He⁺ in a slab of width 12 and in an electric field of 0.02, m = 2: a lower bound from the local energy, built term by term

An electron moves at distance r from a nucleus of charge 2 fixed at the origin. An electric field of 0.02 is parallel to z. A hard wall confines it to −4 ≤ z ≤ 8. E is the lowest level with angular momentum 2 about the z axis. In atomic units
  H = −∇²/2 + V, with V = z/50 − 2/r.
A large variational calculation gives E ≈ −0.204071 (computed). The task is to prove a lower bound without a basis set.

The configurations are |z| ≤ r with −4 ≤ z ≤ 8. The lowest state is unique and has no nodes beyond those that its symmetry forces, so it is χ times a function of r and z, where χ = (x + iy)². As ∇²χ = 0, ∇²(χf) = χΔf, where Δf = ∇²f + 2∇χ·∇f/χ. Then
  |∇r|² = 1, |∇z|² = 1, ∇r·∇z = z/r, Δr = 6/r, Δz = 0.

The local energy of φ = χ exp(−S) is
  W = Hφ/φ = V + ΔS/2 − |∇S|²/2.
For any state ψ of this form, integration by parts gives ⟨ψ|H − W|ψ⟩ = ∫|∇ψ − ψ∇φ/φ|²/2 ≥ 0, so E ≥ inf W (Barta's inequality). Here S must be finite inside the region. It may have cusps, but no kink across a surface, which would add a delta function to W. W is concave in the coefficients of S, so optimizing them is a convex problem with one constraint for each configuration, and only a few constraints are active. Adding a multiple of f to S changes W at the rate Δf/2 − ∇S·∇f. It can raise the best bound by at most its coefficient times the sum of these rates, weighted by the active constraints' Lagrange multipliers. Limits are for ε → 0⁺. Where W diverges, the constraint is that its leading coefficient is not negative, and the rates are those of that coefficient. The rates use the printed coefficients. Multipliers and optimized values are only computed. The multipliers add up to 1, apart from those where W diverges, and negligible ones are left out. “Proved” means that W ≥ the bound, with its denominators cleared, was verified rigorously for all configurations by Bernstein subdivision. Proved bounds are rounded down, and the gaps and their percentages come from the bounds and E as printed.

Start with S = αr + βz + γ ln(4 + z) + δ ln(8 − z), for which
  W = (3α − 2)/r − α²/2 + z/50 − γ/(2(4 + z)²) − δ/(2(8 − z)²) − (β + γ/(4 + z) − δ/(8 − z))²/2 − αz(β + γ/(4 + z) − δ/(8 − z))/r.
With δ = 0, γ = −0.3, β = 0.152 and α = 0.683, E ≥ −0.241 is proved, which leaves a gap of 0.037 to the computed E.
At the optimum, the active constraints are:
  (1) r = 1/ε + 1.5, z = −1.5 (far away, at 90° to +z): W → −α²/2 − β²/2 − 2βγ/5 + 2βδ/19 − 2γ²/25 + 4γδ/95 − 2δ²/361 − 2γ/25 − 2δ/361 − 3/100, multiplier 0.46
  (2) r = 2.9, z = −2.9 (along −z): multiplier 0.28
  (3) r = 1.8, z = 1.8 (along +z): multiplier 0.26
  (4) r = 8, z = 8 − ε (at the wall, along +z): ε²W → −δ²/2 − δ/2, multiplier 0.014
Constraint (1) lies on r = 1/ε − z, where
  W → −α²/2 + z/50 − γ/(2(4 + z)²) − δ/(2(8 − z)²) − (β + γ/(4 + z) − δ/(8 − z))²/2.

Each new term comes from a scan of simple ones, with constants sized from the variational wave function. Every candidate in turn is added, with all the coefficients roughly optimized, and one is picked by how much of the gap it closes, with a penalty for a long Δf. The other candidates shown are sampled afterwards, favouring those that gain, but leaving out any that beat it or nearly tie. Pairs of the candidates shown are tried too, though some may be skipped. A pair is kept only if it looks clearly better than those tried that include the term picked and have no tiny coefficient. The search also tries dropping a term that it added earlier, or changing any constant in it. These tries are reported only when they are adopted.

Round 1. About 55 candidates are tried for a term ηf, including these:
  f = z³/(20 + r)³, Δf = 6z/(20 + r)³ − 36z³/(r(20 + r)⁴) + 12z³/(20 + r)⁵.
  f = z/(2 + r), Δf = 2z/(2 + r)³ − 8z/(r(2 + r)²).
  f = z³/(2 + r), Δf = 6z/(2 + r) − 12z³/(r(2 + r)²) + 2z³/(2 + r)³.
  f = z²/(5 + r)², Δf = 2/(5 + r)² − 20z²/(r(5 + r)³) + 6z²/(5 + r)⁴.
With all the coefficients optimized again:
  f | rates at (1), (2), (3), (4) | weighted sum | best η | bound
  z³/(20 + r)³ | 0, 0.0013, −0.00040, 0 | 0.00026 | 15 | −0.237
  z/(2 + r) | 0, 0.21, −0.35, 0 | −0.032 | −0.094 | −0.238
  z³/(2 + r) | 0, 3.4, −1.5, 0 | 0.56 | 0.0063 | −0.237
  z²/(5 + r)² | 0, −0.084, −0.076, 0 | −0.043 | −1.2 | −0.217
Keep z²/(5 + r)², so that S = αr + βz + γ ln(4 + z) + δ ln(8 − z) + ηz²/(5 + r)².
With η = −1.2, δ = −0.28, γ = −0.61, β = 0.177 and α = 0.681, E ≥ −0.2173 is proved, which leaves a gap of 0.013.
At the optimum, the active constraints are:
  (1) r = 2.89, z = 0.27 (at 85° to +z): multiplier 0.621
  (2) r = 1/ε + 0.8, z = −0.8 (far away, at 90° to +z): multiplier 0.29
  (3) r = 3.14, z = −3.14 (along −z): multiplier 0.08
  (4) r = 7, z = 7 (along +z): multiplier 0.009
Constraint (3) lies on r = −z, where
  W = (2 − 3α)/z + z/50 − γ/(2(4 + z)²) + η/(5 − z)² + 10ηz/(5 − z)³ + 3ηz²/(5 − z)⁴ − δ/(2(8 − z)²) − (α − β − γ/(4 + z) − 2ηz/(5 − z)² − 2ηz²/(5 − z)³ + δ/(8 − z))²/2.

Round 2. About 55 candidates are tried for a term ζf, including these:
  f = z⁴/(20 + r)², Δf = 12z²/(20 + r)² − 28z⁴/(r(20 + r)³) + 6z⁴/(20 + r)⁴.
  f = z⁴/(2 + r)², Δf = 12z²/(2 + r)² − 28z⁴/(r(2 + r)³) + 6z⁴/(2 + r)⁴.
  f = z³/(2 + r)³, Δf = 6z/(2 + r)³ − 36z³/(r(2 + r)⁴) + 12z³/(2 + r)⁵.
  f = z/(2 + r)², Δf = 6z/(2 + r)⁴ − 16z/(r(2 + r)³).
With all the coefficients optimized again:
  f | rates at (1), (2), (3), (4) | weighted sum | best ζ | bound
  z⁴/(20 + r)² | 0.00081, 0, −0.16, −1.5 | −0.026 | −0.26 | −0.2127
  z⁴/(2 + r)² | 0.018, 0, −4.2, −13 | −0.44 | −0.023 | −0.2116
  z³/(2 + r)³ | 0.0066, 0, 0.23, −0.12 | 0.021 | 0.21 | −0.2132
  z/(2 + r)² | −0.0070, 0, 0.036, −0.00068 | −0.0015 | −0.24 | −0.2168
Keep z⁴/(2 + r)², so that S = αr + βz + γ ln(4 + z) + δ ln(8 − z) + ηz²/(5 + r)² + ζz⁴/(2 + r)².
With ζ = −0.02, η = −1.5, δ = −0.68, γ = −0.81, β = 0.171 and α = 0.686, E ≥ −0.2118 is proved, which leaves a gap of 0.0077.
At the optimum, the active constraints are:
  (1) r = 3.63, z = 0.91 (at 75° to +z): multiplier 0.626
  (2) r = 5.2, z = −1.9 (at 111° to +z): multiplier 0.35
  (3) r = 3.4, z = −3.4 (along −z): multiplier 0.02
  (4) r = 12, z = 7 (at 54° to +z): multiplier 0.004

Round 3. About 55 candidates are tried for a term κf, including these:
  f = ln(2 + r + z), Δf = 6/(r(2 + r + z)) − 2/(2 + r + z)² − 2z/(r(2 + r + z)²).
  f = ln(5 + r + z), Δf = 6/(r(5 + r + z)) − 2/(5 + r + z)² − 2z/(r(5 + r + z)²).
  f = ln(2 + z²), Δf = 2/(2 + z²) − 4z²/(2 + z²)².
  f = z³/(2 + r)³.
With all the coefficients optimized again:
  f | rates at (1), (2), (3), (4) | weighted sum | best κ | bound
  ln(2 + r + z) | −0.047, 0.012, 0.44, −0.091 | −0.017 | −0.051 | −0.2108
  ln(5 + r + z) | −0.026, 0.013, 0.18, −0.079 | −0.0084 | −0.086 | −0.2110
  ln(2 + z²) | −0.0056, −0.28, −0.88, −0.29 | −0.12 | −0.0091 | −0.2108
  z³/(2 + r)³ | 0.011, −0.0044, 0.26, −0.027 | 0.010 | 0.31 | −0.2093
Keep z³/(2 + r)³, so that S = αr + βz + γ ln(4 + z) + δ ln(8 − z) + ηz²/(5 + r)² + ζz⁴/(2 + r)² + κz³/(2 + r)³.
With κ = 0.3, ζ = −0.015, η = −1.3, δ = −0.5, γ = −0.847, β = 0.205 and α = 0.6804, E ≥ −0.2096 is proved, which leaves a gap of 0.0055.

So far, S = 0.6804r + 0.205z − 0.847 ln(4 + z) − 0.5 ln(8 − z) − 1.3z²/(5 + r)² − 0.015z⁴/(2 + r)² + 0.3z³/(2 + r)³
gives E ≥ −0.2096. The gap is 15% of the first one. Optimized, all the terms give −0.2093, and leaving out one that was added earlier would give:
  without z²/(5 + r)²: −0.226
  without z⁴/(2 + r)²: −0.2132

The search went further. Those steps are left out, as each gained little or was not proved, but they did lead to a better bound. The best one proved is E ≥ −0.2092, which leaves a gap of 0.0051, and comes from
  S = 0.6753r + 0.209z − 0.858 ln(4 + z) − 0.5 ln(8 − z) − 1.3z²/(5 + r)² − 0.015z⁴/(2 + r)² + 0.3z³/(2 + r)³ + 0.13 ln(100 + r² − z²).